Stability against breakup of t μ⁺ p̄ K⁻

Four point charges move in continuous three-dimensional space, with H = Σ pᵢ²/2mᵢ + Σᵢ<ⱼ qᵢqⱼ/rᵢⱼ and ħ = 1. Particles 1 to 4 are t, p̄, K⁻, μ⁺, with charges +1, −1, −1, +1 and masses 26.58, 8.88, 4.672, 1 in muon masses, so that energies are in muonic hartree. Only Coulomb forces act, and nothing decays. E is the bottom of the spectrum, at zero total momentum. Labels such as 12 name groups of particles. Is there a bound state, and by how much?

All bounds are rounded outwards (lower ones down, upper ones up). Percentages come from the printed numbers and, except the first trial function's, are rounded down.

By the HVZ theorem the continuum starts at the lowest breakup into two fragments. A trial energy proves binding only against lower bounds on those. A fragment with no attraction counts as 0, and a pair with attraction −g/r and ν = 1/mᵢ + 1/mⱼ has −g²/(2ν). Triples are bounded below by a verified local energy (Barta) or by their pairs. Upper bounds come from Gaussians or from their own breakups. Rounded outwards:
12 (t p̄): g = 1, ν = 1/26.58 + 1/8.88, energy [−3.328122, −3.328121]
13 (t K⁻): g = 1, ν = 1/26.58 + 1/4.672, energy [−1.986782, −1.986781]
24 (p̄ μ⁺): g = 1, ν = 1/8.88 + 1, energy [−0.449393, −0.449392]
34 (K⁻ μ⁺): g = 1, ν = 1/4.672 + 1, energy [−0.411848, −0.411847]
123 (t p̄ K⁻): [−3.333640, −3.328121], not shown to be below its pair 12
124 (t p̄ μ⁺): [−3.333720, −3.328121], not shown to be below its pair 12
134 (t K⁻ μ⁺): [−1.989580, −1.986781], not shown to be below its pair 13
234 (p̄ K⁻ μ⁺): [−0.473290, −0.471229], at least 4.8% below its pair 24

The breakups are:
fragments | their charges | energy
12 + 34 | 0, 0 | [−3.739970, −3.739968]
124 + 3 | +1, −1 | [−3.333720, −3.328121]
123 + 4 | −1, +1 | [−3.333640, −3.328121]
13 + 24 | 0, 0 | [−2.436175, −2.436173]
134 + 2 | +1, −1 | [−1.989580, −1.986781]
234 + 1 | −1, +1 | [−0.473290, −0.471229]
14 + 23 | +2, −2 | 0
The lowest is 12 + 34.

A first trial function is exp(−Σ aᵢⱼrᵢⱼ²), with a₁₂ = 13, a₁₃ = 0.030, a₂₄ = 0.0032, a₃₄ = 0.19 and the rest zero. Its kinetic energy is (3/2)Σaν ≈ (3/2)(13 × 0.1502 + 0.030 × 0.2517 + 0.0032 × 1.113 + 0.19 × 1.214) ≈ 3.29. Each ⟨1/r⟩ is √(8/(πΩ)), where Ω is the pair's resistance in a network of conductances aᵢⱼ: Ω₁₂ = 0.07691, Ω₁₃ = 30.17, Ω₁₄ = 34.35, Ω₂₃ = 30.23, Ω₂₄ = 34.41, Ω₃₄ = 5.184. The potential energy is −5.754 − 0.2905 + 0.2723 + 0.2902 − 0.2720 − 0.7009 ≈ −6.45. The total, about −3.16, is 16% short of −3.739970.

Sums of such Gaussians, with every aᵢⱼ locally optimized as a random search adds terms, under a growing cap on their widths, give in ball arithmetic the upper bounds U. Margins are relative, and rounded down.
Gaussians | U | margin below −3.739970 | seconds
1 | −3.1719 | −15.2% | 0.07
3 | −3.6556 | −2.26% | 0.3
8 | −3.7307 | −0.248% | 0.8
20 | −3.739278 | −0.0186% | 1.7
60 | −3.739853 | −0.00313% | 3.5
200 | −3.739918 | −0.00140% | 13

The best U stays 5.0×10⁻⁵ above the fragments' upper bound, with ⟨r₂₄⟩ = 69 in the last trial state. So no binding is found, though these bounds don't exclude it. A separate splitting of H into triples gives E ≥ −3.842, so the binding energy is at most 0.103.